Bounds from concavity in the Hubbard model on the ruby lattice at n = 7/6

Spin-½ electrons move on an infinite two-dimensional lattice with sites A, B, C, D, E and F in each cell. Each cell's bonds, with the far end's cell offset in brackets, are of two types:
  α: A–B, A–F, B–C, C–D, D–E, E–F
  β: A–C(1,0), F–D(1,0), A–E(0,1), B–D(0,1), E–C(1,−1), F–B(1,−1)
Each site has four bonds.

  H = −Σ_bonds t T_ij + Σ_sites U d_i,

with T_ij = Σ_σ (c†_iσ c_jσ + h.c.), n_i = n_i↑ + n_i↓ and d_i = n_i↑ n_i↓. Here t = 1 and U = 8. There are n = 7/6 electrons per site, or 7 per cell, and e is the ground-state energy per site. What do energy bounds at other values of U prove about w = ⟨∂H/∂U⟩ per site, in any ground state at U = 8?

Bounds on e and w are rounded outwards (lower ones down, upper ones up), and a tiny safety margin can shift even round values. Gaps come from the printed numbers.

Here w = ⟨d_i⟩, averaged over equivalent terms. The ground state at U = 8 is a trial state at any other U, so e(U) ≤ e(8) + (U − 8)w. A lower bound at a larger U therefore limits w from below, and one at a smaller U from above.

Lower bounds come from Anderson's argument. In a symmetry-averaged state equivalent terms have equal means, so one cell of H − μ Σ n_i has the same mean as any cluster operator h with the same total coefficient for each type of term. That mean is at least the lowest level of h over all particle numbers. All sites are equivalent. The coefficients are optimized on the sites A00 B00 D01 E01, and then on A01 B01 E01 F01 E02 B10 C11 D11, there with T_ij and S_i·S_j allowed on further pairs (S_i the spin at i), in 13 s a point. Sites are named by position, so B10 is site B of cell (1,0). Upper bounds are from mean-field states or strips in matrix-product states of bond dimension up to 64. The gap between the two is given relative to the energy that the upper bound gains over uncorrelated sites, filled at random so as to minimize just the on-site terms.

At U = 8, with sites numbered from 1 as listed, the coefficients on four sites, at μ = 6.684, round to
  h = −6(T_12 + T_34)/2 − 6(T_14 + T_23)/2 + 48(d_1 + d_2 + d_3 + d_4)/4 − 40.104(n_1 + n_2 + n_3 + n_4)/4.
With 0, 1, 2, … electrons the lowest levels are about 0.00, −16.03, −30.31, −38.33, −46.412, −46.386, −46.412, −40.18, −32.21. The proved minimum gives e ≥ [−46.4123 + 6.684 × 7]/6 ≥ 0.062.

At U = 16, the coefficients on four sites, at μ = 13.99, round to
  h = −6(T_12 + T_34)/2 − 6(T_14 + T_23)/2 + 96(d_1 + d_2 + d_3 + d_4)/4 − 83.94(n_1 + n_2 + n_3 + n_4)/4.
The levels are about 0.00, −26.99, −51.59, −69.93, −87.901, −87.899, −87.53, −80.90, −71.88. The proved minimum gives e ≥ [−87.9008 + 13.99 × 7]/6 ≥ 1.671.

The table's other lower bounds, including all those on 8 sites, come from separate certificates that are not shown. Unless stated otherwise, what follows uses the better lower bound in each row.
U | lower bound, 4 sites | lower bound, 8 sites | upper bound | uncorrelated sites | gap
0 | −2.001 | −1.822 | – | – | –
2 | −1.412 | −1.193 | – | – | –
4 | −0.881 | −0.645 | −0.311 | 0.667 | 34%
6 | −0.394 | −0.158 | – | – | –
8 | 0.062 | 0.283 | 0.583 | 1.333 | 40%
12 | 0.898 | 1.083 | – | – | –
16 | 1.671 | 1.826 | 2.056 | 2.667 | 38%
24 | 3.129 | 3.242 | – | – | –
32 | 4.532 | 4.619 | – | – | –

The chords from U = 8 are:
  to 0: w ≤ (0.583 + 1.822)/8 ≤ 0.301
  to 2: w ≤ (0.583 + 1.193)/6 ≤ 0.296
  to 4: w ≤ (0.583 + 0.645)/4 ≤ 0.307
  to 6: w ≤ (0.583 + 0.158)/2 ≤ 0.371
  to 12: w ≥ (1.083 − 0.583)/4 ≥ 0.125
  to 16: w ≥ (1.826 − 0.583)/8 ≥ 0.155
  to 24: w ≥ (3.242 − 0.583)/16 ≥ 0.166
  to 32: w ≥ (4.619 − 0.583)/24 ≥ 0.168
So 0.168 ≤ w ≤ 0.296, from U = 32 and 2. The trial state has 0.200 (uncertified). With four sites the range is 0.164 to 0.323. The short chord to 12 is not the best, and over so small a step the gap 0.3 amounts to 0.075 in w.

At U = 4 the best chords go to 16 and 0: w ≥ (1.826 + 0.311)/12 ≥ 0.178 and w ≤ (−0.311 + 1.822)/4 ≤ 0.378, against 0.254 in the trial state.
At U = 16 the best chords go to 32 and 6: w ≥ (4.619 − 2.056)/16 ≥ 0.160 and w ≤ (2.056 + 0.158)/10 ≤ 0.222, against 0.175 in the trial state.
These two ranges overlap, so they do not prove that w changes at all. Concavity also fills in the table: e(10) is at least the average of 0.283 and 1.083, so at least 0.683, and at most 0.583 + 2 × (0.296) ≤ 1.175.